Weighted clusters for the spin-1/2 J–Q model on a bond-depleted face-centred cubic lattice, J = (1, 1, 0.5), Q = 0.5

Spins 1/2 sit on an infinite face-centred cubic lattice with 1/3 of its bonds removed. Its 3D cell has four sites (A1 to A4), and A2(−1,0,0) is A2 shifted by (−1,0,0) cells. Each cell's 16 bonds form three symmetry classes:
class 1, J₁ = 1: A1–A2, A1–A2(−1,0,0), A1–A2(0,1,0), A1–A2(−1,1,0), A3–A4, A3–A4(1,0,0), A3–A4(0,−1,0), A3–A4(1,−1,0) (making sheets)
class 2, J₂ = 1: A1–A3, A1–A3(−1,1,0), A2–A4(1,0,1), A2–A4(0,−1,1) (making chains)
class 3, J₃ = 0.5: A1–A1(1,0,0), A2–A2(0,1,0), A3–A3(0,1,0), A4–A4(1,0,0) (making chains)
H = Σ J Sᵢ·Sⱼ − Q Σ R counts each bond once, with Q = 0.5 and ħ = 1. Each cell has a term R on the rings A1–A2(−1,1,0)–A1(0,1,0)–A2(0,1,0) and A3–A4(1,−1,0)–A3(1,0,0)–A4(1,0,0). On a ring 1–2–3–4, R = Π₁₂Π₃₄ + Π₁₄Π₂₃, with the singlet projector Πᵢⱼ = 1/4 − Sᵢ·Sⱼ. Bound the ground-state energy per site, e.

Bounds are rounded outwards (lower ones down, upper ones up). Unless stated otherwise, gaps and percentages come from the printed numbers.

Let c₁, c₂, c₃ be the means of ⟨S·S⟩ over each class and r that of ⟨R⟩ over the rings. Then e = 2c₁ + c₂ + 0.5 c₃ − 0.25 r. One bond has S·S = −3/4, 1/4 at total spin 0, 1, with levels −0.75, 0.25 in classes 1 and 2; −0.375, 0.125 in class 3. R lies between 0 and 3/2. Term by term, e ≥ −(7/2) × 0.75 − 0.375 = −3.0000.

Any state bounds e from above. These repeat a unit along the given cell vectors, perhaps with commuting or disjoint gates on top, so that interval arithmetic can evaluate them on the infinite lattice.
optimized unit | repeated by | e ≤
four unentangled spins | (1,0,0) (0,1,0) (0,0,1) | −0.75 + 10⁻⁶
one 16-site cluster | (2,−2,0) (1,1,0) (0,0,1) | −0.8713
one 16-site cluster joined by four 4-site gates | (2,−2,0) (1,1,0) (0,0,1) | −0.9306

For Anderson's cluster bound, spread one cell's total couplings, 8 for c₁, 4 for c₂, 2 for c₃ and −1 for r, over the matching terms in a cluster, to make an operator W. Averaged over its symmetry copies, ⟨W⟩ = 4e in the ground state, so e ≥ λ/4 for its lowest eigenvalue λ. The weights can be tuned, and other terms added with weights that cancel over equivalent places, since neither changes that average. These are five of 38 clusters tried with tuned weights, each the best trade-off of bound and simplicity in its size range, except IV, picked as a weaker contrast:
I, a class-1 bond with seven of its twelve neighbours: A1, A2, A1(1,0,0), A2(0,1,0), A1(0,−1,0), A2(−1,0,0), A1(1,−1,0), A2(−1,1,0), A3
II, A1 with its eight neighbours and two further sites: A1, A1(1,0,0), A1(−1,0,0), A2(−1,0,0), A2(0,1,0), A2, A2(−1,1,0), A3, A3(−1,1,0), A1(0,1,0), A1(0,−1,0)
III, A1 with its eight neighbours and four further sites: A1, A1(1,0,0), A1(−1,0,0), A2(−1,0,0), A2(0,1,0), A2, A2(−1,1,0), A3, A3(−1,1,0), A1(0,1,0), A1(0,−1,0), A1(1,−1,0), A1(−1,1,0)
IV, a square with eight of its 20 neighbours and one further site: A1, A2, A1(1,−1,0), A3, A4(1,0,0), A4(0,−1,0), A2(0,0,−1), A1(1,0,0), A1(0,−1,0), A2(0,1,0), A2(0,−1,0), A2(1,0,0), A2(−1,0,0)
V, A1 with its eight neighbours and five further sites: A1, A2(−1,0,0), A2(0,1,0), A4(0,0,1), A1(1,0,0), A1(−1,0,0), A2, A2(−1,1,0), A3, A3(−1,1,0), A1(0,1,0), A1(0,−1,0), A1(1,1,0), A1(−1,−1,0)

The table has certified lower bounds on e, with the number of free weights in brackets. The gap is from a row's best bound to the best trial state's energy, relative to 0.8994, that state's depth below the infinite-temperature energy −0.03125.
cluster | sites | bonds by class | equal weights | tuned weights | added pair terms | added four-site terms | gap | seconds
I | 9 | 9+2+4 | −1.4613 | −1.1394 (12) | −1.1330 (22) | −1.1306 (113) | 22% | 5
II | 11 | 12+2+4 | −1.2582 | −1.0632 (6) | −1.0609 (14) | −1.0598 (56) | 14% | 11
III | 13 | 14+4+6 | −1.3209 | −1.0620 (9) | −1.0516 (21) | not run | 13% | 5
IV | 13 | 14+4+4 | −1.3207 | −1.1875 (8) | −1.1728 (21) | not run | 27% | 2
V | 14 | 14+4+6 | −1.1840 | −1.0607 (9) | −1.0463 (27) | not run | 13% | 6
On V, tuned weights close 49% of the gap from −1.1840 and added pair terms 5.7%. The 11 sites of II beat the 13 of IV by 0.113.

Number the sites of II from 1 to 11. Each row's terms share its weight evenly.
for | terms | equal weight | mean in a ground state of that W | tuned weight
c₁ | 1–4, 1–5 | 4/3 | −0.213 | 4.46
c₁ | 1–6, 1–7 | 4/3 | −0.213 | 4.46
c₁ | 2–5, 3–4 | 4/3 | −0.404 | 0.17
c₁ | 2–6, 3–7 | 4/3 | −0.404 | 0.17
c₁ | 4–11, 5–10 | 4/3 | −0.468 | −0.63
c₁ | 6–11, 7–10 | 4/3 | −0.468 | −0.63
c₂ | 1–8, 1–9 | 4 | −0.434 | 4
c₃ | 1–2, 1–3 | 1 | 0.202 | 0.42
c₃ | 4–7, 5–6 | 1 | 0.156 | 1.58
r | 1–7–10–5, 11–4–1–6 | −1 | 0.761 | −1
Equal weights let c₁ be −0.468 on 6–11 but −0.213 on the equivalent 1–4. Tuning gives these two terms the weights −0.32 and 2.2, and both means become −0.344 in a mixture of the tuned W's lowest states. For total Sᶻ = 1/2, 3/2, 5/2, 7/2, 9/2, W's lowest levels are −4.2529, −4.2524, −4.2472, −4.2362, −4.2118, and no other sector goes below the least of them. With these rounded weights, interval Cholesky factorization proves W ≥ −4.2529, so e ≥ −1.0633. The table's −1.0632 comes from a separate certificate, with the weights tuned to seven decimals.

That optimum still tells apart operators that the lattice makes equivalent. Added terms equalize the sets (a), (b) and (c) in turn, each the best of up to four tried, using four of the eight further free weights.
set | added terms | mean just before its turn | weight
(a) | S·S on 2–4, 3–5 | −0.297 | −0.04
(a) | S·S on 6–10, 7–11 | −0.245 | 0.04
(b) | S·S on 1–10, 1–11 | 0.231 | −0.65
(b) | S·S on 4–6, 5–7 | 0.247 | 0.65
(c) | S·S on 2–10, 3–11 | 0.245 | 0.03
(c) | S·S on 4–5 | 0.245 | −0.85
(c) | S·S on 8–9 | 0.250 | 0.82
The ten earlier weights are now 4.56, 4.56, 0.14, 0.1, −0.66, −0.7, 4, 0.08, 1.92, −1. With this rounding, W ≥ −4.2445, so e ≥ −1.0612, a gain of 0.0021. With unrounded weights, the three steps bring 27%, 37% and 36% of the gain. The table's −1.0609 comes from a separate certificate, with all 14 free weights tuned to seven decimals.

The best lower bound is the table's entry for V with added pair terms, whose certificate isn't printed. So −1.0463 ≤ e ≤ −0.9306, which is 0.1806 to 0.2963 below the unentangled state's −0.75. Diagonalizing 20 sites with periods (2,−1,0) (1,2,0) (0,0,1) gives an uncertified −1.0161.
uncertified mean | optimum of cluster V | best trial state | difference × coefficient in e
c₁ | −0.3298 | −0.3175 | 0.0246
c₂ | −0.3077 | −0.2304 | 0.0773
c₃ | 0.2185 | 0.2121 | −0.0032
r | 0.7529 | 0.6850 | 0.0170
The last column adds up to 0.1157, which is cluster V's gap.

Retuning cluster III, without added terms, at other values of Q gives these bounds, beside its uncertified means:
Q | e ≥ | c₁ | c₂ | c₃ | r
−0.1 | −0.8413 | −0.31 | −0.35 | 0.21 | 0.63
0.1 | −0.9108 | −0.33 | −0.33 | 0.24 | 0.73
0.3 | −0.9851 | −0.34 | −0.31 | 0.24 | 0.76
0.7 | −1.1412 | −0.34 | −0.29 | 0.23 | 0.80
0.9 | −1.2221 | −0.34 | −0.28 | 0.23 | 0.82
1.3 | −1.3879 | −0.35 | −0.26 | 0.22 | 0.84
Used as a trial state at another Q, the original ground state has energy e + (−0.5 r)(Q − 0.5), which can't be below that row's bound. Since e ≤ −0.9306, Q = 1.3 gives r ≤ (−1.3879 + 0.9306)/(−0.4) ≤ 1.144 and Q = −0.1 gives r ≥ (−0.8413 + 0.9306)/0.3 ≥ 0.297.